Does a sum of classical squares stay positive?

(a) On the line, with [x, p] = i, let H be the Weyl-ordered operator with the symbol h = (−2x² + p² − 2)² + (xp)². Prove or refute the claim H ≥ 0, and enclose E₀, the infimum of ⟨H⟩.
(b) As in (a), with h = (−2x² + p² − 2)² + 2(xp)².
(c) As in (a), with h = (−2x² + p² − 2)² + 4(xp)².

Bounds are rounded outwards (lower ones down, upper ones up). Gaps and percentages come from the rounded numbers as printed.

(a) Expanded, h = 4x⁴ − 3x²p² + p⁴ + 8x² − 4p² + 4. Weyl ordering turns x²p² into px²p − 1/2. So H = p⁴ − 3px²p − 4p² + 4x⁴ + 8x² + 11/2.

H is real, so take ψ real. Products are reduced by parts: ∫fψψ′ = −½∫f′ψ², ∫fψ′ψ″ = −½∫f′ψ′² and ∫fψψ″ = ∫(½f″ψ² − fψ′²).

The squares
  ‖ψ″ + (3/2)x²ψ + (25/12)ψ‖² = ⟨p⁴ − 3px²p − (25/6)p² + (9/4)x⁴ + (25/4)x² + 1057/144⟩
  (7/4)‖x²ψ − (5/42)ψ‖² = ⟨(7/4)x⁴ − (5/12)x² + 25/1008⟩
  (1/6)‖ψ′ + (7/2)xψ‖² = ⟨(1/6)p² + (49/24)x² − 7/12⟩
  (1/8)‖xψ‖² = ⟨(1/8)x²⟩
add up to ⟨H + 323/252⟩, so E₀ ≥ −323/252 > −1.29.

Mixing xψ′ into the squares does better:
  ‖ψ″ + 2x²ψ + xψ′ + (9/5)ψ‖² = ⟨p⁴ − 3px²p − (23/5)p² + 4x⁴ + (6/5)x² + 136/25⟩
  (3/5)‖ψ′ + (10/3)xψ‖² = ⟨(3/5)p² + (20/3)x² − 2⟩
  (2/15)‖xψ‖² = ⟨(2/15)x²⟩
These add up to ⟨H − 103/50⟩, so E₀ ≥ 103/50 = 2.06.

The state e^(−x²) has ⟨p⁴⟩ = 3, ⟨px²p⟩ = 3/4, ⟨p²⟩ = 1, ⟨x⁴⟩ = 3/16 and ⟨x²⟩ = 1/4, so E₀ ≤ 3 − 9/4 − 4 + 3/4 + 2 + 11/2 = 5.

So 2.06 ≤ E₀ ≤ 5.00, a gap of 91% of |E₀|. Numerically (uncertified) E₀ ≈ 3.231. On the same scale the lower bounds −1.29 and 2.06 miss it by 140% and 36%, and the upper by 55%. The claim holds here. It can fail: the symbol x²p² gives px²p − 1/2, whose infimum is −1/4.

(b) Expanded, h = 4x⁴ − 2x²p² + p⁴ + 8x² − 4p² + 4. So H = p⁴ − 2px²p − 4p² + 4x⁴ + 8x² + 5.

The squares
  ‖ψ″ + x²ψ + (17/8)ψ‖² = ⟨p⁴ − 2px²p − (17/4)p² + x⁴ + (17/4)x² + 417/64⟩
  3‖x²ψ − (1/12)ψ‖² = ⟨3x⁴ − (1/2)x² + 1/48⟩
  (1/4)‖ψ′ + 4xψ‖² = ⟨(1/4)p² + 4x² − 1⟩
  (1/4)‖xψ‖² = ⟨(1/4)x²⟩
add up to ⟨H + 103/192⟩, so E₀ ≥ −103/192 > −0.54.

Mixing xψ′ into the squares does better:
  ‖ψ″ + 2x²ψ + (7/5)xψ′ + (46/25)ψ‖² = ⟨p⁴ − (51/25)px²p − (127/25)p² + 4x⁴ − (26/25)x² + 3006/625⟩
  (1/25)‖xψ′ + (3/5)ψ‖² = ⟨(1/25)px²p − 6/625⟩
  (27/25)‖ψ′ + (26/9)xψ‖² = ⟨(27/25)p² + (676/75)x² − 78/25⟩
  (2/75)‖xψ‖² = ⟨(2/75)x²⟩
These add up to ⟨H − 83/25⟩, so E₀ ≥ 83/25 = 3.32.

The state e^(−x²) has ⟨p⁴⟩ = 3, ⟨px²p⟩ = 3/4, ⟨p²⟩ = 1, ⟨x⁴⟩ = 3/16 and ⟨x²⟩ = 1/4, so E₀ ≤ 3 − 3/2 − 4 + 3/4 + 2 + 5 = 21/4 = 5.25.

The state (1 − x²/3)e^(−2x²/3) has ⟨p⁴⟩ = 524/153, ⟨px²p⟩ = 59/68, ⟨p²⟩ = 58/51, ⟨x⁴⟩ = 171/1088 and ⟨x²⟩ = 31/136, so E₀ ≤ 524/153 − 59/34 − 232/51 + 171/272 + 31/17 + 5 = 11243/2448 < 4.60.

So 3.32 ≤ E₀ ≤ 4.60, a gap of 31% of |E₀|. Numerically (uncertified) E₀ ≈ 4.114. On the same scale the lower bounds −0.54 and 3.32 miss it by 113% and 19%, and the upper bounds 5.25 and 4.60 by 28% and 12%. The claim holds here.

(c) Expanded, h = 4x⁴ + p⁴ + 8x² − 4p² + 4. So H = p⁴ − 4p² + 4x⁴ + 8x² + 4.

The squares
  ‖ψ″ + (9/4)ψ‖² = ⟨p⁴ − (9/2)p² + 81/16⟩
  4‖x²ψ − (5/48)ψ‖² = ⟨4x⁴ − (5/6)x² + 25/576⟩
  (1/2)‖ψ′ + (25/6)xψ‖² = ⟨(1/2)p² + (625/72)x² − 25/12⟩
  (11/72)‖xψ‖² = ⟨(11/72)x²⟩
add up to ⟨H − 563/576⟩, so E₀ ≥ 563/576 > 0.97.

Mixing xψ′ into the squares does better:
  ‖ψ″ + 2x²ψ + 2xψ′ + (19/10)ψ‖² = ⟨p⁴ − (29/5)p² + 4x⁴ − (22/5)x² + 381/100⟩
  (9/5)‖ψ′ + (47/18)xψ‖² = ⟨(9/5)p² + (2209/180)x² − 47/10⟩
  (23/180)‖xψ‖² = ⟨(23/180)x²⟩
These add up to ⟨H − 489/100⟩, so E₀ ≥ 489/100 = 4.89.

The state e^(−x²) has ⟨p⁴⟩ = 3, ⟨p²⟩ = 1, ⟨x⁴⟩ = 3/16 and ⟨x²⟩ = 1/4, so E₀ ≤ 3 − 4 + 3/4 + 2 + 4 = 23/4 = 5.75.

The state (1 − x²/3)e^(−2x²/3) has ⟨p⁴⟩ = 524/153, ⟨p²⟩ = 58/51, ⟨x⁴⟩ = 171/1088 and ⟨x²⟩ = 31/136, so E₀ ≤ 524/153 − 232/51 + 171/272 + 31/17 + 4 = 13043/2448 < 5.33.

So 4.89 ≤ E₀ ≤ 5.33, a gap of 8.4% of |E₀|. Numerically (uncertified) E₀ ≈ 5.226. On the same scale the lower bounds 0.97 and 4.89 miss it by 81% and 6.4%, and the upper bounds 5.75 and 5.33 by 10% and 2.0%. The claim holds here.